Testing nine moments of four fermion modes

The c are fermion operators, and n = c†c. Does any state have these means?
  (a) ⟨n₁⟩ = 0.58, ⟨n₂⟩ = 0.56, ⟨n₄⟩ = 0.8, ⟨n₁n₃⟩ = 0, ⟨n₂n₃⟩ = 0.36, ⟨c†₁c₂⟩ = −0.32, ⟨n₃c†₁c₂⟩ = 0, ⟨n₄c†₁c₃⟩ = 0, ⟨n₄c†₂c₃⟩ = 0.2
  (b) ⟨n₁⟩ = 0.82, ⟨n₂⟩ = 0.28, ⟨n₄⟩ = 0.82, ⟨n₁n₃⟩ = 0.18, ⟨n₂n₃⟩ = 0.18, ⟨c†₁c₂⟩ = −0.08, ⟨n₃c†₁c₂⟩ = −0.12, ⟨n₄c†₁c₃⟩ = 0.42, ⟨n₄c†₂c₃⟩ = −0.26
  (c) ⟨n₁⟩ = 0.1, ⟨n₂⟩ = 0.1, ⟨n₄⟩ = 0.9, ⟨n₁n₃⟩ = 0.05, ⟨n₂n₃⟩ = 0.05, ⟨c†₁c₂⟩ = −0.1, ⟨n₃c†₁c₂⟩ = −0.05, ⟨n₄c†₁c₃⟩ = 0, ⟨n₄c†₂c₃⟩ = −0.2
  (d) ⟨n₁⟩ = 0.8, ⟨n₂⟩ = 0.55, ⟨n₄⟩ = 0.1, ⟨n₁n₃⟩ = 0.45, ⟨n₂n₃⟩ = 0.35, ⟨c†₁c₂⟩ = 0.05, ⟨n₃c†₁c₂⟩ = 0.15, ⟨n₄c†₁c₃⟩ = −0.15, ⟨n₄c†₂c₃⟩ = −0.1

(a) For A = x₁·c†₃c₁ + x₂·c†₃c₂ + x₃·n₄ with real x, every state has ⟨A†A⟩ = xᵀMx ≥ 0 (the G condition). Here Mᵢⱼ is the real part of ⟨Oᵢ†Oⱼ⟩, for the operators O in A. The given means are real, so the adjoint of each operator has the same mean:
  M₁₁ = ⟨n₁⟩ − ⟨n₁n₃⟩; M₁₂ = ⟨c†₁c₂⟩ − ⟨n₃c†₁c₂⟩; M₁₃ = ⟨n₄c†₁c₃⟩
  M₂₂ = ⟨n₂⟩ − ⟨n₂n₃⟩; M₂₃ = ⟨n₄c†₂c₃⟩
  M₃₃ = ⟨n₄⟩
With the given numbers, M = [[0.58, −0.32, 0], [−0.32, 0.2, 0.2], [0, 0.2, 0.8]]. No principal 2 × 2 minor is negative. Completing squares,
  50xᵀMx = (5/2)(x₂ + 4x₃)² + (1/30)(−32x₁ + 15x₂)² − (77/15)x₁².

The squared forms are independent, so a negative coefficient makes xᵀMx negative for some x, and no state has these means. For example, A = −n₄ + 2c†₃c₁ + 3c†₃c₂ demands 4⟨n₁⟩ + 9⟨n₂⟩ + ⟨n₄⟩ + 12⟨c†₁c₂⟩ − 4⟨n₁n₃⟩ − 9⟨n₂n₃⟩ − 12⟨n₃c†₁c₂⟩ − 4⟨n₄c†₁c₃⟩ − 6⟨n₄c†₂c₃⟩ ≥ 0, but 4·0.58 + 9·0.56 + 0.8 + 12·(−0.32) − 9·0.36 − 6·0.2 = −0.12.

(b) With the given numbers, M = [[0.64, 0.04, 0.42], [0.04, 0.1, −0.26], [0.42, −0.26, 0.82]]. Completing squares,
  50xᵀMx = (1/5)(2x₁ + 5x₂ − 13x₃)² + (1/180)(131x₁ + 36x₃)² − (2309/36)x₁².

No state has these means: A = −n₄ + c†₃c₁ − 2c†₃c₂ demands ⟨n₁⟩ + 4⟨n₂⟩ + ⟨n₄⟩ − 4⟨c†₁c₂⟩ − ⟨n₁n₃⟩ − 4⟨n₂n₃⟩ + 4⟨n₃c†₁c₂⟩ − 2⟨n₄c†₁c₃⟩ + 4⟨n₄c†₂c₃⟩ ≥ 0, but 0.82 + 4·0.28 + 0.82 − 4·(−0.08) − 0.18 − 4·0.18 + 4·(−0.12) − 2·0.42 + 4·(−0.26) = −0.18.

(c) With the given numbers, M = [[0.05, −0.05, 0], [−0.05, 0.05, −0.2], [0, −0.2, 0.9]]. Completing squares,
  20xᵀMx = (x₁ − x₂)² + (2/9)(−2x₂ + 9x₃)² − (8/9)x₂².

No state has these means: A = n₄ + 2c†₃c₁ + 3c†₃c₂ demands 4⟨n₁⟩ + 9⟨n₂⟩ + ⟨n₄⟩ + 12⟨c†₁c₂⟩ − 4⟨n₁n₃⟩ − 9⟨n₂n₃⟩ − 12⟨n₃c†₁c₂⟩ + 4⟨n₄c†₁c₃⟩ + 6⟨n₄c†₂c₃⟩ ≥ 0, but 4·0.1 + 9·0.1 + 0.9 + 12·(−0.1) − 4·0.05 − 9·0.05 − 12·(−0.05) + 6·(−0.2) = −0.25.

(d) With the given numbers, M = [[0.35, −0.1, −0.15], [−0.1, 0.2, −0.1], [−0.15, −0.1, 0.1]]. Completing squares,
  20xᵀMx = (−x₁ + 2x₂ − x₃)² + (−4x₁ + x₃)² − 10x₁².

No state has these means: A = n₄ + c†₃c₁ + c†₃c₂ demands ⟨n₁⟩ + ⟨n₂⟩ + ⟨n₄⟩ + 2⟨c†₁c₂⟩ − ⟨n₁n₃⟩ − ⟨n₂n₃⟩ − 2⟨n₃c†₁c₂⟩ + 2⟨n₄c†₁c₃⟩ + 2⟨n₄c†₂c₃⟩ ≥ 0, but 0.8 + 0.55 + 0.1 + 2·0.05 − 0.45 − 0.35 − 2·0.15 + 2·(−0.15) + 2·(−0.1) = −0.05.